A characteristic polynomial for a lattice exciton on a triangular prism

The bonds ⟨ij⟩ are 1–2, 1–3, 1–4, 2–3, 2–5, 3–6, 4–5, 4–6, 5–6. An electron hops with amplitude −t and a hole with −t′. They have energy U on the same site and V on bonded sites. Enclose the lowest eigenvalue E₀ for
  (a) t = 1; t′ = 3; U = −4; V = −1
  (b) t = 3; t′ = 3; U = −2; V = −2

Bounds are rounded outwards (lower ones down, upper ones up). Percentages come from the rounded numbers as printed.

(a) Let ψ depend on the particles' sites, in the order named. No off-diagonal element is positive, so by Perron–Frobenius some ground state is nonnegative and has every symmetry. Up to the site permutations (1 5 3 4 2 6) and (1 2)(4 5), the amplitudes (with their weights) are ψ₁ on [1,1] (6), ψ₂ on [1,2] (12), ψ₃ on [1,4] (6), ψ₄ on [1,5] (12). The weight w counts the configurations that share an amplitude. H is symmetric for the squared norm Σ wψ², and ⟨H⟩ = Σ wψ(Hψ)/Σ wψ². On the amplitudes, H acts as
  (Hψ)₁ = −4ψ₁ − 8ψ₂ − 4ψ₃
  (Hψ)₂ = −4ψ₁ − 5ψ₂ − 4ψ₄
  (Hψ)₃ = −4ψ₁ − ψ₃ − 8ψ₄
  (Hψ)₄ = −4ψ₂ − 4ψ₃ − 4ψ₄
The sums of the principal minors, size by size, are −4 − 5 − 1 − 4 = −14; −12 − 12 + 16 + 5 + 4 − 28 = −27; 92 + 112 + 176 + 156 = 536; −816. So q(x) = det(x − H) = x⁴ + 14x³ − 27x² − 536x − 816.

Expand about a whole number just below the spectrum: q(−14 + u) = u⁴ − 42u³ + 561u² − 2524u + 1396. The roots u are real because H is Hermitian, and positive because the signs alternate. With cₖ the coefficient of uᵏ, Σ 1/u = −c₁/c₀ and Σ 1/u² = (c₁² − 2c₀c₂)/c₀², and each sum exceeds the term of the lowest root. Σ 1/u = 631/349 gives E₀ ≥ −13.4470 (Newton's step), and Σ 1/u² = (2524² − 2·1396·561)/1396² gives E₀ ≥ −14 + 1396/√4804264 ≥ −13.3631. The quotient of the sums is a weighted mean of the roots, so E₀ ≤ −14 + 2524·1396/4804264 ≤ −13.2665. The trial state ψ = (8, 6, 6, 5) has Hψ = (−104, −82, −78, −68) and ⟨H⟩ = (−4992 − 5904 − 2808 − 4080)/(384 + 432 + 216 + 300) = −494/37 ≤ −13.3513.

Hence −13.3631 ≤ E₀ ≤ −13.3513, a gap of 0.13% of the trial energy's depth below the best unsymmetrized configuration (at −4). Numerically (uncertified) E₀ ≈ −13.3602, so the upper bound has 75% of the slack.

(b) Now
  (Hψ)₁ = −2ψ₁ − 12ψ₂ − 6ψ₃
  (Hψ)₂ = −6ψ₁ − 8ψ₂ − 6ψ₄
  (Hψ)₃ = −6ψ₁ − 2ψ₃ − 12ψ₄
  (Hψ)₄ = −6ψ₂ − 6ψ₃ − 6ψ₄
The minors add to −2 − 8 − 2 − 6 = −18; −56 − 32 + 12 + 16 + 12 − 60 = −108; 400 + 408 + 336 + 552 = 1696; −2400. So q(x) = x⁴ + 18x³ − 108x² − 1696x − 2400.

Now q(−20 + u) = u⁴ − 62u³ + 1212u² − 7776u + 4320. Σ 1/u = 9/5 gives E₀ ≥ −19.4445, and Σ 1/u² = (7776² − 2·4320·1212)/4320² gives E₀ ≥ −20 + 4320/√49994496 ≥ −19.3891. Their quotient gives E₀ ≤ −20 + 7776·4320/49994496 ≤ −19.3280. The trial state ψ = (7, 7, 7, 6) has Hψ = (−140, −134, −128, −120) and ⟨H⟩ = (−5880 − 11256 − 5376 − 8640)/(294 + 588 + 294 + 432) = −1298/67 ≤ −19.3731.

Hence −19.3891 ≤ E₀ ≤ −19.3731, a gap of 0.092% of the trial energy's depth below the best unsymmetrized configuration (at −2). Numerically E₀ ≈ −19.3878, so the upper bound has 92% of the slack.